Moment hierarchy for the spin-2 Heisenberg model on a 4/9-depleted body-centred cubic lattice, J = (0.2, 0.6, 1, 0.5)

Spins 2 sit on an infinite body-centred cubic lattice with 4/9 of its sites removed. Its 3D cell has five sites (A, B1, B2, C1, C2), and B2(0,−1,1) is B2 shifted by (0,−1,1) cells. Each cell's nine bonds form four symmetry classes:
class 1, J₁ = 0.2: A–B1, A–B2 (making three-site paths)
class 2, J₂ = 0.6: B1–B2(0,−1,1) (making dimers)
class 3, J₃ = 1: A–C1, A–C1(1,0,0), A–C2, A–C2(−1,0,0) (making one-dimensional strands)
class 4, J₄ = 0.5: B1–C1(0,−1,0), B2–C2(0,1,0) (making dimers)
H = Σ J Sᵢ·Sⱼ counts each bond once, with ħ = 1. Bound the ground-state energy per site, e.

Bounds and proved ranges are rounded outwards (lower ends down, upper ends up), and a tiny safety margin can shift even round values. Gaps and percentages come from the printed numbers.

Let c₁, c₂, c₃, c₄ be the means of ⟨S·S⟩ over each class. Then e = 0.08 c₁ + 0.12 c₂ + 0.8 c₃ + 0.2 c₄. Squares give a first bound. Their four-spin terms cancel by S×S = iS, and an unbonded pair is given its extreme S·S.
Let S be A's spin, and L₁ the sum over B1, B2 and L₃ the sum over C1, C1(1,0,0), C2, C2(−1,0,0). For U = −9.5 S − 0.3 L₁ − 2L₃ + iS×(0.1 L₁ + L₃) and V = 18.9 + S·(0.1 L₁ + L₃),
  0 ≤ U†·U + V² = 898.71 + 11.31 S·L₁ + 89.8 S·L₃ + 0.15 L₁² + 2.4 L₁·L₃ + 10L₃².
On average S·L₁ = 2c₁, S·L₃ = 4c₃, L₁² ≤ 20, L₁·L₃ ≤ 32 and L₃² ≤ 72, so 22.62 c₁ + 359.2 c₃ ≥ −1698.51.
Let S be B1's spin, and L₁ the spin of A, L₂ the spin of B2(0,−1,1) and L₄ the spin of C1(0,−1,0). For U = −5.5 S − 0.5 L₁ − 2L₂ − 2L₄ + iS×(0.3 L₁ + L₂ + L₄) and V = 10.9 + S·(0.3 L₁ + L₂ + L₄),
  0 ≤ U†·U + V² = 300.31 + 14.95 S·L₁ + 49.8 S·L₂ + 49.8 S·L₄ + 0.79 L₁² + 5.6 L₁·L₂ + 5.6 L₁·L₄ + 10L₂² + 20L₂·L₄ + 10L₄².
On average S·L₁ = c₁, S·L₂ = c₂, S·L₄ = c₄, L₁² = 6, L₁·L₂ ≤ 4, L₁·L₄ ≤ 4, L₂² = 6, L₂·L₄ ≤ 4 and L₄² = 6, so 14.95 c₁ + 49.8 c₂ + 49.8 c₄ ≥ −549.85.
Let S be C1's spin, and L₃ the sum over A, A(−1,0,0) and L₄ the spin of B1(0,1,0). For U = −5.8 S − 1.5 L₃ − 2L₄ + iS×(0.7 L₃ + L₄) and V = 11.6 + S·(0.7 L₃ + L₄),
  0 ≤ U†·U + V² = 336.4 + 39.17 S·L₃ + 53S·L₄ + 5.19 L₃² + 14.4 L₃·L₄ + 10L₄².
On average S·L₃ = 2c₃, S·L₄ = c₄, L₃² ≤ 20, L₃·L₄ ≤ 8 and L₄² = 6, so 78.34 c₃ + 53c₄ ≥ −615.4.
Multiplying by 0.001898, 0.00241 and 0.001509 and adding gives e ≥ −5.47755 + R, with the remainder R = 0.00104 c₁ − 0.00002 c₂ + 0.00003 c₃ + 0.000005 c₄ (rounded away from zero). Since c₁ ≥ −6, c₂ ≤ 4, c₃ ≥ −6 and c₄ ≥ −6, R ≥ −0.00653. So e ≥ −5.4841.

Any state bounds e from above. These repeat a unit along the given cell vectors, perhaps with commuting or disjoint gates on top, so that interval arithmetic can evaluate them on the infinite lattice.
optimized unit | repeated by | e ≤
ten unentangled spins | (1,2,0) (1,0,0) (0,0,1) | −4.8 + 10⁻⁶
ten spins with 18 commuting gates exp(−iθSᶻSᶻ), one a bond, in local axes | (1,2,0) (1,0,0) (0,0,1) | −5.1599
two 6-site and four 2-site clusters | (2,0,0) (1,2,0) (1,0,1) | −5.0683
two 6-site and four 2-site clusters joined by seven 2-site gates | (2,0,0) (1,0,1) (0,2,0) | −5.1601

The matrix ⟨P†Q⟩ over any list of operators is positive semidefinite in every state. A ground state averaged over symmetries keeps its energy, so entries can be equated under translations and 4 point operations, and many vanish or coincide by spin symmetries and time reversal. Optimizing over the remaining entries, or moments, is a semidefinite program, whose dual certificate is verified in interval arithmetic. Lists are centred on A, B1 and C1, with 1 included, and reach is the sum of an operator's sites' distances from the centre, in bonds. For example, with A, B1, C1 as sites 0 to 2, the matrix's real part, summed over components, includes
P \ Q | S₀ | S₁ | S₂ | iS₀×S₁ | iS₀×S₂
S₀ | 6 | c₁ | c₃ | −c₁ | −c₃
S₁ | c₁ | 6 | ⟨S₁·S₂⟩ | c₁ | 0
S₂ | c₃ | ⟨S₁·S₂⟩ | 6 | 0 | c₃
iS₀×S₁ | −c₁ | c₁ | 0 | 36 − c₁ − ⟨(S₀·S₁)²⟩ | 6⟨S₁·S₂⟩ − Re⟨(S₀·S₁)(S₀·S₂)⟩
iS₀×S₂ | −c₃ | 0 | c₃ | 6⟨S₁·S₂⟩ − Re⟨(S₀·S₁)(S₀·S₂)⟩ | 36 − c₃ − ⟨(S₀·S₂)²⟩

rung | operators added (how many at each centre) | moments | e ≥ | relative gap to −5.1601 | uncertified c₁, c₂, c₃, c₄ | seconds
1 | Sᵢ to reach 1 (7+4+4) | 15 | −7.2001 | 40% | −6.00, −6.00, −6.00, −6.00 | <0.1
2 | Sᵢ to reach 3 (37+35+35) | 187 | −7.2001 | 40% | −6.00, −6.00, −6.00, −6.00 | <0.1
3 | Sᵢ·Sⱼ on bonds to reach 3 (18+12+15) | 270 | −7.2001 | 40% | −6.00, −6.00, −6.00, −6.00 | <0.1
4 | Sᵢ×Sⱼ on bonds to reach 3 (18+12+15) | 405 | −5.3424 | 3.5% | −3.71, −4.99, −4.46, −4.40 | 0.1
5 | rank-2 SᵢSⱼ on bonds to reach 3 (18+12+15) | 405 | −5.3423 | 3.5% | −3.71, −4.99, −4.46, −4.40 | 0.1
6 | products of spins two steps apart to reach 2 (75+36+42) | 1055 | −5.2874 | 2.5% | −3.60, −4.91, −4.40, −4.45 | 0.7
7 | three-spin products to reach 2 (60+12+12) | 1332 | −5.2848 | 2.4% | −3.60, −4.91, −4.40, −4.45 | 1
8 | Sᵢ to reach 4 (79+71+70); Sᵢ·Sⱼ on bonds to reach 5 (42+39+39); Sᵢ×Sⱼ on bonds to reach 5 (42+39+39); rank-2 SᵢSⱼ on bonds to reach 5 (42+39+39) | 3851 | −5.2665 | 2.1% | −3.59, −4.89, −4.39, −4.40 | 18
Rank 2 is the symmetric traceless part of the tensor product, and pairs two steps apart get all three products. Three-spin products live on connected triples, as Sᵢ(Sⱼ·Sₖ) and Sᵢ·(Sⱼ×Sₖ). The levels of a two-arm star require 2c₁ ≥ −10, but rungs 1, 2 and 3 have −12.00, −12.00 and −12.00. Rung 4 has −7.42.

Starting from rung 7's −5.2848, each group of operators is either dropped or extended by one shell, and the extensions' gains were used to choose rung 8:
operators | e ≥ if dropped | next reach (how many) | moments | e ≥ if extended
Sᵢ | −5.3835 | 4 (79+71+70) | 2373 | −5.2702
Sᵢ·Sⱼ on bonds | −5.2973 | 5 (42+39+39) | 1827 | −5.2844
Sᵢ×Sⱼ on bonds | −5.3468 | 5 (42+39+39) | 2315 | −5.2718
rank-2 SᵢSⱼ on bonds | −5.2848 | 5 (42+39+39) | 2810 | −5.2848
products of spins two steps apart | −5.3123 | not run | – | –
three-spin products | −5.2874 | 3 (108+48+60) | 2469 | −5.2817
Dropping Sᵢ costs most, 0.0987 or 79% of that rung's gap. Of the extensions that were run, that of Sᵢ gains most, 0.0146 or 12% of that rung's gap.

Rung 8 raises the −5.4841 worked out above to −5.2665, with a separate certificate that isn't printed. So −5.2665 ≤ e ≤ −5.1601, which is 0.3601 to 0.4665 below the unentangled state's −4.8. Quantum Monte Carlo on 960 sites at temperature 1/20 gives an uncertified −5.2356 ± 0.0013, 29% of the way from the lower bound to the upper. Minimizing and maximizing a mean under rung 7 and e ≤ −5.1601 bounds it too.
symmetry-averaged mean | rung 8, uncertified | best trial state | proved range
c₁ | −3.591 | −3.551 | −4.376 to −1.638
c₂ | −4.888 | −4.862 | −5.581 to −3.509
c₃ | −4.391 | −4.362 | not run
c₄ | −4.400 | −4.015 | −5.063 to −3.417
S·S on A–A(1,0,0) (2 steps) | 3.754 | not run | ≥ 2.875
S·S on A–B1(0,1,0) (2 steps) | 3.663 | not run | 2.691 to 3.991
S·S on A–A(0,1,0) (3 steps) | −3.377 | not run | −4.422 to −0.677
S·S on A–B1(1,0,0) (3 steps) | −3.453 | not run | not run
S·S on A–C1(1,1,0) (4 steps) | 3.502 | not run | not run

At other values of the spin S, rung 7 and a state with commuting gates, its repeating unit and angles chosen afresh for each row, give these bounds, beside the rung's uncertified means, all divided by S²:
S | e/S² ≥ | e/S² ≤ | relative gap | c₁ | c₂ | c₃ | c₄ | S·S on A–A(1,0,0)
1/2 | −1.7504 | −1.6105 | 8.7% | −0.54 | −2.13 | −1.43 | −1.55 | 0.80
1 | −1.4546 | −1.3874 | 4.8% | −0.78 | −1.50 | −1.21 | −1.24 | 0.89
3/2 | −1.3644 | −1.3216 | 3.2% | −0.86 | −1.31 | −1.13 | −1.15 | 0.93
5/2 | −1.2960 | −1.2714 | 1.9% | −0.92 | −1.18 | −1.08 | −1.09 | 0.96
3 | −1.2795 | −1.2591 | 1.6% | −0.94 | −1.15 | −1.07 | −1.07 | 0.97